A sum of squares for the transverse-field Ising model on a tree of six sites

Each site has a spin ½ with Pauli matrices X, Y, Z, and a string is a product of these. Enclose the lowest eigenvalue E₀ of
  (a) H = −4Z₁Z₂ − 4Z₂Z₃ − 3Z₂Z₄ − 4Z₄Z₅ − 4Z₄Z₆ − 3X₁ − 3X₂ − 3X₃ − 3X₄ − 3X₅ − 3X₆
  (b) H = 2Z₁Z₂ + 2Z₂Z₃ + Z₂Z₄ + 2Z₄Z₅ + 2Z₄Z₆ − 2X₁ − 2X₂ − 2X₃ − 2X₄ − 2X₅ − 2X₆

Bounds are rounded outwards (lower ones down, upper ones up). Unless stated otherwise, percentages come from the rounded numbers as printed.

(a) Giving each term its own lowest eigenvalue, E₀ ≥ −37. The aim is to write the energy as a constant plus squares A†A, whose means cannot be negative. H is unchanged by the site permutations (1 5 3 6)(2 4) and (1 3). Average the ground state over the group that these generate, and write ≃ between operators that then have equal means. Then H ≃ −16Z₁Z₂ − 3Z₂Z₄ − 12X₁ − 6X₂. In A†A, two strings with real coefficients leave a cross term only if they commute, and a relative factor i reverses that. Take
  A₁ = 4 − 9X₄ − 5iZ₂Y₄ − 4iZ₄Y₅
    A₁†A₁ = 138 − 72X₄ − 90Z₂Z₄ + 72Y₄Y₅ ≃ 138 − 72X₂ − 90Z₂Z₄ + 72Y₁Y₂
  A₂ = 4Z₄ − 5Z₆ − iY₄ + 3iY₆
    A₂†A₂ = 51 − 40Z₄Z₆ − 8X₄ − 30X₆ − 6Y₄Y₆ ≃ 51 − 40Z₁Z₂ − 8X₂ − 30X₁ − 6Y₁Y₂
Let W = A₁†A₁ + 12A₂†A₂, and compare it with the energy term by term:
operator | coefficient in W | in 30H
Z₁Z₂ | 12·(−40) = −480 | −480
Z₂Z₄ | −90 | −90
X₁ | 12·(−30) = −360 | −360
X₂ | −72 + 12·(−8) = −168 | −180
Y₁Y₂ | 72 + 12·(−6) = 0 | 0
1 | 138 + 12·51 = 750 | 0
So 30H ≃ W − 750 − 12X₂. As ⟨W⟩ ≥ 0 and no string's mean exceeds 1 in size, E₀ ≥ (−750 − 12)/30 = −127/5 = −25.4.

For an upper bound, take these blocks side by side (unnormalized, with Z = 1 on ↑):
  3|↑⟩ + |↓⟩ on site 1, with ⟨X₁⟩ = 3/5, ⟨Z₁⟩ = 4/5
  6|↑↑⟩ + 2|↑↓⟩ + |↓↑⟩ + |↓↓⟩ on sites 2 and 3, with ⟨X₂⟩ = 8/21, ⟨Z₂⟩ = 19/21, ⟨X₃⟩ = 13/21, ⟨Z₂Z₃⟩ = 16/21
  6|↑↑⟩ + 2|↑↓⟩ + |↓↑⟩ + |↓↓⟩ on sites 4 and 5, with ⟨X₄⟩ = 8/21, ⟨Z₄⟩ = 19/21, ⟨X₅⟩ = 13/21, ⟨Z₄Z₅⟩ = 16/21
  3|↑⟩ + |↓⟩ on site 6, with ⟨X₆⟩ = 3/5, ⟨Z₆⟩ = 4/5
A term's mean is the product of its parts' means in the blocks. This gives ⟨H⟩ = −4·(4/5)·(19/21) − 4·(16/21) − 3·(19/21)·(19/21) − 4·(16/21) − 4·(19/21)·(4/5) − 3·(3/5) − 3·(8/21) − 3·(13/21) − 3·(8/21) − 3·(13/21) − 3·(3/5) ≤ −23.9414.

Hence −25.4 ≤ E₀ ≤ −23.9414, a gap of 6.1% of the trial energy's depth below the spectrum's mean (at 0). Numerically (uncertified) E₀ ≈ −24.5045, so the lower bound has 61% of the slack. Of the unrounded lower bound's slack in the ground state, in shares rounded to add up, the squares in turn hold 71%, 6%, and the leftover terms 23%.

(b) Term by term, E₀ ≥ −21. Average as before. Then H ≃ 8Z₁Z₂ + Z₂Z₄ − 8X₁ − 4X₂. Take
  A₁ = 9 + 2Z₂Z₄ + 5Z₄Z₅ − 8X₄ + 3iY₄Z₆ + Z₂Z₅
    A₁†A₁ = 184 + 46Z₂Z₄ + 94Z₄Z₅ − 144X₄ + 38Z₂Z₅ + 12Z₂X₄Z₆ + 30X₄Z₅Z₆ + 48Z₄Z₆ − 16Z₂X₄Z₅ ≃ 184 + 46Z₂Z₄ + 142Z₁Z₂ − 144X₂ + 38Z₁Z₄ − 4Z₁X₂Z₄ + 30Z₁X₂Z₃
  A₂ = 4 + 9Z₂Z₃ − Z₂Z₄ − iZ₁Y₂ − 8iZ₂Y₃
    A₂†A₂ = 163 + 72Z₂Z₃ − 8Z₂Z₄ − 18Z₃Z₄ − 18Z₁X₂Z₃ − 144X₃ + 2Z₁X₂Z₄ ≃ 163 + 72Z₁Z₂ − 8Z₂Z₄ − 18Z₁Z₄ − 18Z₁X₂Z₃ − 144X₁ + 2Z₁X₂Z₄
Let W = A₁†A₁ + 2A₂†A₂:
operator | in W | in 36H
Z₁Z₂ | 142 + 2·72 = 286 | 288
Z₂Z₄ | 46 + 2·(−8) = 30 | 36
X₁ | 2·(−144) = −288 | −288
X₂ | −144 | −144
Z₁Z₄ | 38 + 2·(−18) = 2 | 0
Z₁X₂Z₄ | −4 + 2·2 = 0 | 0
Z₁X₂Z₃ | 30 + 2·(−18) = −6 | 0
1 | 184 + 2·163 = 510 | 0
So 36H ≃ W − 510 + 2Z₁Z₂ + 6Z₂Z₄ − 2Z₁Z₄ + 6Z₁X₂Z₃. Thus E₀ ≥ (−510 − 2 − 6 − 2 − 6)/36 = −263/18 ≥ −14.6112.

For an upper bound, take these blocks side by side:
  2|↑↑↑⟩ + 3|↑↑↓⟩ + 5|↑↓↑⟩ + 3|↑↓↓⟩ + 3|↓↑↑⟩ + 5|↓↑↓⟩ + 3|↓↓↑⟩ + 2|↓↓↓⟩ on sites 1, 2 and 3, with ⟨X₁⟩ = ⟨X₃⟩ = 42/47, ⟨X₂⟩ = 38/47, ⟨Z₂⟩ = 0, ⟨Z₁Z₂⟩ = ⟨Z₂Z₃⟩ = −21/47
  2|↑↑↑⟩ + 3|↑↑↓⟩ + 3|↑↓↑⟩ + 5|↑↓↓⟩ + 5|↓↑↑⟩ + 3|↓↑↓⟩ + 3|↓↓↑⟩ + 2|↓↓↓⟩ on sites 4, 5 and 6, with ⟨X₄⟩ = 38/47, ⟨Z₄⟩ = 0, ⟨X₅⟩ = ⟨X₆⟩ = 42/47, ⟨Z₄Z₅⟩ = ⟨Z₄Z₆⟩ = −21/47
This gives ⟨H⟩ = 2·(−21/47) + 2·(−21/47) + 2·(−21/47) + 2·(−21/47) − 2·(42/47) − 2·(38/47) − 2·(42/47) − 2·(38/47) − 2·(42/47) − 2·(42/47) = −656/47 ≤ −13.9574.

Hence −14.6112 ≤ E₀ ≤ −13.9574, a gap of 4.7% of the trial energy's depth below the spectrum's mean (at 0). Numerically E₀ ≈ −14.1731, so the lower bound has 67% of the slack. The squares hold 13%, 6%, and the leftover terms 81%.